Concavity in a coupling for the three-state quantum Potts model on two triangles that share a side

The bonds ⟨ij⟩ are 1–2, 1–3, 2–3, 2–4, 3–4. Each site has one of three colours. A bond with equal colours has energy J, and each change of one site's colour has amplitude −h. Bound the lowest eigenvalue E(J) over the whole range given, and at its midpoint the ground-state mean O of dH/dJ, which is the number of bonds with equal colours.
  (a) h = 1; −6 ≤ J ≤ −2
  (b) h = 1 on sites 1, 4 and 2 elsewhere; −3 ≤ J ≤ 1

Bounds are rounded outwards (lower ones down, upper ones up). Percentages come from the rounded numbers as printed.

(a) No off-diagonal element is positive, so by Perron–Frobenius some ground state is nonnegative and has every symmetry. Up to the site permutations (1 4) and (2 3), and renaming the colours, the amplitudes (with their weights) are ψ₁ on AAAA (3), ψ₂ on AAAB (12), ψ₃ on AABA (12), ψ₄ on AABB (12), ψ₅ on AABC (24), ψ₆ on ABBA (6), ψ₇ on ABBC (6), ψ₈ on ABCA (6). The weight w counts the configurations that share an amplitude. H is symmetric for the squared norm Σ wψ², and ⟨H⟩ = Σ wψ(Hψ)/Σ wψ². On the amplitudes, H acts as
  (Hψ)₁ = 5Jψ₁ − 4ψ₂ − 4ψ₃
  (Hψ)₂ = −ψ₁ + (−1 + 3J)ψ₂ − 2ψ₄ − 2ψ₅ − ψ₆ − ψ₇
  (Hψ)₃ = −ψ₁ + (−1 + 2J)ψ₃ − 2ψ₄ − 2ψ₅ − ψ₆ − ψ₈
  (Hψ)₄ = −2ψ₂ − 2ψ₃ + 2Jψ₄ − 4ψ₅
  (Hψ)₅ = −ψ₂ − ψ₃ − 2ψ₄ + (−2 + J)ψ₅ − ψ₇ − ψ₈
  (Hψ)₆ = −2ψ₂ − 2ψ₃ + Jψ₆ − 2ψ₇ − 2ψ₈
  (Hψ)₇ = −2ψ₂ − 4ψ₅ − 2ψ₆ + Jψ₇
  (Hψ)₈ = −2ψ₃ − 4ψ₅ − 2ψ₆

For any positive ψ, the lowest level is a weighted average of the entry-by-entry ratios Hψ/ψ, as the overlap of ψ with that nonnegative ground state shows. So the least ratio is a lower bound (Barta). Barta's bound at the two ends:
  at J = −6, ψ = (60, 6, 4, 2, 1, 1, 1, 1) gives Hψ = (−1840, −182, −120, −48, −24, −30, −24, −14) and E ≥ −92/3 ≥ −30.67
  at J = −2, ψ = (46, 18, 13, 11, 8, 9, 9, 6) gives Hψ = (−584, −228, −164, −138, −100, −110, −104, −76) and E ≥ −292/23 ≥ −12.70
A minimum of linear functions is concave, so in between E lies above the chord through these bounds: E ≥ −3.715 + 4.4925J.

The trial state (14, 2, 1, 1, 0, 0, 0, 0) gives
  E ≤ [−504 − 432 − 204 − 72 + (2940 + 144 + 24 + 24)J]/(588 + 48 + 12 + 12) = (−1212 + 3132J)/660,
so −21.685 ≤ E(−4) ≤ −20.81. The midpoint's ground state is a trial state at both ends, so E(midpoint ± s) ≤ E(midpoint) ± sO. Thus (−12.7 + 20.81)/2 ≤ O ≤ (−20.81 + 30.67)/2, or 4.055 ≤ O ≤ 4.930. Numerically (uncertified) E(−4) ≈ −21.003 and O ≈ 4.680, so the range is 19% of |O|.

(b) Now
  (Hψ)₁ = 5Jψ₁ − 4ψ₂ − 8ψ₃
  (Hψ)₂ = −ψ₁ + (−1 + 3J)ψ₂ − 4ψ₄ − 4ψ₅ − ψ₆ − ψ₇
  (Hψ)₃ = −2ψ₁ + (−2 + 2J)ψ₃ − 2ψ₄ − 2ψ₅ − 2ψ₆ − 2ψ₈
  (Hψ)₄ = −4ψ₂ − 2ψ₃ + 2Jψ₄ − 6ψ₅
  (Hψ)₅ = −2ψ₂ − ψ₃ − 3ψ₄ + (−3 + J)ψ₅ − 2ψ₇ − ψ₈
  (Hψ)₆ = −2ψ₂ − 4ψ₃ + Jψ₆ − 2ψ₇ − 4ψ₈
  (Hψ)₇ = −2ψ₂ − 8ψ₅ − 2ψ₆ + Jψ₇
  (Hψ)₈ = −4ψ₃ − 4ψ₅ − 4ψ₆

Barta's bound at the two ends:
  at J = −3, ψ = (59, 20, 19, 14, 10, 11, 9, 9) gives Hψ = (−1117, −375, −358, −262, −188, −203, −169, −160) and E ≥ −1117/59 ≥ −18.94
  at J = 1, ψ = (33, 39, 43, 42, 47, 49, 49, 53) gives Hψ = (−335, −409, −448, −440, −492, −511, −503, −556) and E ≥ −556/53 ≥ −10.50
The chord gives E ≥ −12.61 + 2.11J.

The trial state (14, 11, 10, 10, 9, 9, 9, 8) gives
  E ≤ [−5208 − 15708 − 14400 − 14160 − 24840 − 6048 − 6048 − 5376 + (2940 + 4356 + 2400 + 2400 + 1944 + 486 + 486)J]/(588 + 1452 + 1200 + 1200 + 1944 + 486 + 486 + 384) = (−91788 + 15012J)/7740,
so −14.720 ≤ E(−1) ≤ −13.79. The ends then give (−10.5 + 13.79)/2 ≤ O ≤ (−13.79 + 18.94)/2, or 1.645 ≤ O ≤ 2.575. Numerically E(−1) ≈ −13.801 and O ≈ 1.956, so the range is 48% of |O|.